Choosing moments to bound the energy of a seven-site cluster with 10 bonds in the Hubbard model

The seven sites have one orbital each, and the 10 bonds are 1–2–…–7, 1–5, 2–6, 2–7 and 4–6. The Hamiltonian is H = −t Σ hᵢⱼ + U Σ nᵢ↑nᵢ↓, where hᵢⱼ = Σσ (c†ᵢσ cⱼσ + h.c.) hops along a bond. Here t = 1 and U = 4, so energies are in units of t.

E₀ is the lowest energy of this finite lattice model with nine electrons. Which of 11 families of constraints raise a lower bound on it most cheaply?

Bounds are rounded outwards (lower ones down, upper ones up). Unless stated otherwise, gaps and percentages come from the printed numbers.

The one-electron levels are −3.035, −1, −0.618, −0.464, 1.277, 1.618 and 2.223, so nine free electrons leave an open shell, with one in the orbital at 1.277, at a total of −8.96. With the interaction, the best determinant found gives E₀ ≤ 2.0913, and a Lanczos vector of spin 1/2 over 735 determinants gives E₀ ≤ 1.2784. Their difference, 0.8129, serves as the correlation energy.

A ground state chosen with total Sᶻ = ½ makes the matrix ⟨A†B⟩ positive semidefinite for A, B in any list of operators, and has ⟨A†(Σnᵢ − 9)⟩ = ⟨A†(Sᶻ − ½)⟩ = 0, so the least ⟨H⟩ under these conditions is a lower bound. The first list has 1, cᵢσ, nᵢ, nᵢ↑nᵢ↓, cᵢ↑cᵢ↓, the spins Sᵢ and their adjoints. Averaging over the symmetry (1↔3, 4↔5) leaves 178 unknown moments, and the bound is −0.9586. No state has the optimal moments found. They make site 4 empty, single and double with probabilities p₀ = 0.000, p₁ = 0.896 and p₂ = 0.104, for which Cauchy–Schwarz limits √(⟨h₃₄⟩² + ⟨h₄₅⟩² + ⟨h₄₆⟩²) to √(8p₁)(√p₀ + √p₂) = 0.86, yet they have √(1.251² + 1.103² + 0.696²) = 1.81.

At site 4 the equations of motion are
  [c₄↑, H] = −c₃↑ − c₅↑ − c₆↑ + 4n₄↓c₄↑,
  [n₄↓c₄↑, H] = 4n₄↓c₄↑ − (n₄↓c₃↑ − S⁻₄c₃↓ + c†₃↓c₄↑c₄↓) − (n₄↓c₅↑ − S⁻₄c₅↓ + c†₅↓c₄↑c₄↓) − (n₄↓c₆↑ − S⁻₄c₆↓ + c†₆↓c₄↑c₄↓).
They suggest some of these 11 candidates, each taken together with adjoints, spin-rotated images and i ↔ j:
- Hubbard operators: nᵢ↓cᵢ↑ on the 7 sites
- bond hops: c†ᵢσ cⱼσ′ on the 10 bonds
- bond pairs: cᵢσ cⱼσ′ on the 10 bonds
- spin-dressed electrons: Sᶻᵢcⱼ↑ + S⁻ᵢcⱼ↓ on the 10 bonds
- charge-dressed electrons: nᵢcⱼ↑ on the 10 bonds
- pair-dressed holes: c†ⱼ↓cᵢ↑cᵢ↓ on the 10 bonds
- electron triples: cᵢ↑cᵢ↓cⱼ↑ on the 10 bonds
- distant spin dressings: Sᶻᵢcₖ↑ + S⁻ᵢcₖ↓ on the 11 pairs i, k two bonds apart
- distant pair dressings: c†ₖ↓cᵢ↑cᵢ↓ on the 11 pairs i, k two bonds apart
- three-site density matrices: ρ ⪰ 0 on the 17 connected triples
- stationarity conditions: ⟨[H, A†B]⟩ = 0, true of any eigenstate, for A and B of the form cᵢ↑ or nᵢ↓cᵢ↑

Each round tries every candidate left. The table gives the share of the remaining gap that it closes, and in brackets the moments that it adds. Of those that close at least 2% and a third of the round's largest share, the best per added moment is kept. A row ends when its family is kept. We stop after six rounds. Figures for sets whose bounds aren't printed use unrounded values.

candidate | round 1 | round 2 | round 3 | round 4 | round 5 | round 6
Hubbard operators | 75% (74)
bond hops | 73% (459) | 26% (433) | 11% (341) | 3% (285) | 1% (261) | 1% (261)
bond pairs | 14% (226) | 0% (200) | 0% (163) | 0.1% (137) | 4% (98) | 4% (98)
spin-dressed electrons | 0% (348) | 67% (405)
charge-dressed electrons | 14% (315) | 34% (363) | 36% (570)
pair-dressed holes | 37% (284) | 17% (364) | 22% (586) | 39% (744)
electron triples | 0% (291) | 0% (263) | 1% (237) | 1% (211) | 3% (90) | 3% (90)
distant spin dressings | 0% (377) | 16% (441) | 40% (736) | 30% (914) | 32% (1118) | 28% (1118)
distant pair dressings | 7% (314) | 5% (402) | 8% (692) | 19% (928) | 29% (979) | 27% (979)
three-site density matrices | 78% (1586) | 59% (1512) | 43% (1261) | 32% (1029) | 36% (811) | 36% (811)
stationarity conditions | 0% (92) | 6% (68) | 3% (68) | 5% (63) | 14% (0)

round | added | moments | largest block | seconds for the kept set | E₀ ≥ | gap/correlation energy
1 | Hubbard operators | 252 | 14 | 0.08 | 0.7082 | 70%
2 | spin-dressed electrons | 657 | 23 | 0.5 | 1.0922 | 23%
3 | charge-dressed electrons | 1227 | 36 | 2.2 | 1.1598 | 15%
4 | pair-dressed holes | 1971 | 49 | 4.4 | 1.2057 | 8.9%
5 | stationarity conditions | 1971 | 49 | 5.5 | 1.2156 | 7.7%
6 | three-site density matrices | 2782 | 49 | 14 | 1.2385 | 4.9%

The spin-dressed electrons work together with the Hubbard operators: they raise the bound by under 0.001 in round 1, but by 0.3840 in round 2. Once the Hubbard operators are in, the gain from three-site density matrices falls from 1.740 to 0.337. Leaving one family out of the final set multiplies its gap by 2.6 (Hubbard operators), 2.8 (spin-dressed electrons), 1.64 (charge-dressed electrons), 1.77 (pair-dressed holes), 1.18 (stationarity conditions) and 1.57 (three-site density matrices).

Here are some uncertified moments of the optima found, beside the symmetry-averaged trial state's. Spin correlations are left out where the energy needn't fix them yet.

moment | round 1 | round 2 | round 6 | trial state
⟨n₁⟩ | 1.358 | 1.317 | 1.307 | 1.305
⟨n₂⟩ | 1.252 | 1.269 | 1.282 | 1.283
⟨n₄⟩ | 1.275 | 1.248 | 1.225 | 1.222
⟨n₆⟩ | 1.215 | 1.299 | 1.333 | 1.343
⟨n₇⟩ | 1.268 | 1.302 | 1.321 | 1.321
⟨n₁↑n₁↓⟩ | 0.380 | 0.350 | 0.346 | 0.347
⟨n₂↑n₂↓⟩ | 0.295 | 0.334 | 0.351 | 0.352
⟨n₄↑n₄↓⟩ | 0.306 | 0.301 | 0.291 | 0.292
⟨n₆↑n₆↓⟩ | 0.245 | 0.337 | 0.369 | 0.379
⟨n₇↑n₇↓⟩ | 0.279 | 0.307 | 0.323 | 0.322
⟨h₁₂⟩ | 0.884 | 0.915 | 0.895 | 0.883
⟨h₁₅⟩ | 1.095 | 1.097 | 1.145 | 1.167
⟨h₂₆⟩ | 0.583 | 0.670 | 0.713 | 0.727
⟨h₂₇⟩ | 0.723 | 0.637 | 0.619 | 0.615
⟨h₄₅⟩ | 0.720 | 0.814 | 0.885 | 0.910
⟨S₁·S₂⟩ | – | −0.151 | −0.121 | −0.118
⟨S₁·S₅⟩ | – | −0.232 | −0.250 | −0.259
⟨S₂·S₆⟩ | – | −0.071 | −0.059 | −0.063
⟨S₂·S₇⟩ | – | −0.032 | −0.015 | −0.014

The mean occupations per one-electron orbital, each rounded on its own, are:

level | round 1 | round 2 | round 6 | trial state
−3.035 | 1.999 | 1.964 | 1.965 | 1.962
−1.000 | 1.927 | 1.926 | 1.918 | 1.918
−0.618 | 1.977 | 1.894 | 1.884 | 1.883
−0.464 | 1.781 | 1.900 | 1.904 | 1.914
1.277 | 0.730 | 0.892 | 0.991 | 1.021
1.618 | 0.417 | 0.293 | 0.203 | 0.165
2.223 | 0.170 | 0.132 | 0.136 | 0.138

With the multipliers checked in interval arithmetic, the families kept give 1.2385 ≤ E₀ ≤ 1.2784. For other values of U, here is the bracket with the first list and Hubbard operators, and the share of it that one more family closes.

U | −8 | −2 | 1 | 2 | 8 | 16
E₀ ≤ | −36.354 | −14.998 | −6.193 | −3.580 | 10.139 | 26.729
E₀ ≥ | −37.648 | −15.371 | −6.264 | −3.816 | 9.208 | 25.560
bond hops | 8% | 32% | 32% | 32% | 17% | 12%
bond pairs | 0% | 0% | 0% | 0% | 0% | 0%
spin-dressed electrons | 14% | 38% | 68% | 69% | 66% | 65%
charge-dressed electrons | 35% | 50% | 41% | 38% | 33% | 35%
pair-dressed holes | 18% | 34% | 33% | 27% | 9% | 5%
electron triples | 0% | 0% | 0% | 0% | 0% | 0%
distant spin dressings | 4% | 10% | 26% | 24% | 11% | 10%
distant pair dressings | 9% | 12% | 16% | 10% | 2% | 1%
three-site density matrices | 56% | 65% | 55% | 59% | 59% | 61%
stationarity conditions | 2% | 5% | 16% | 12% | 3% | 3%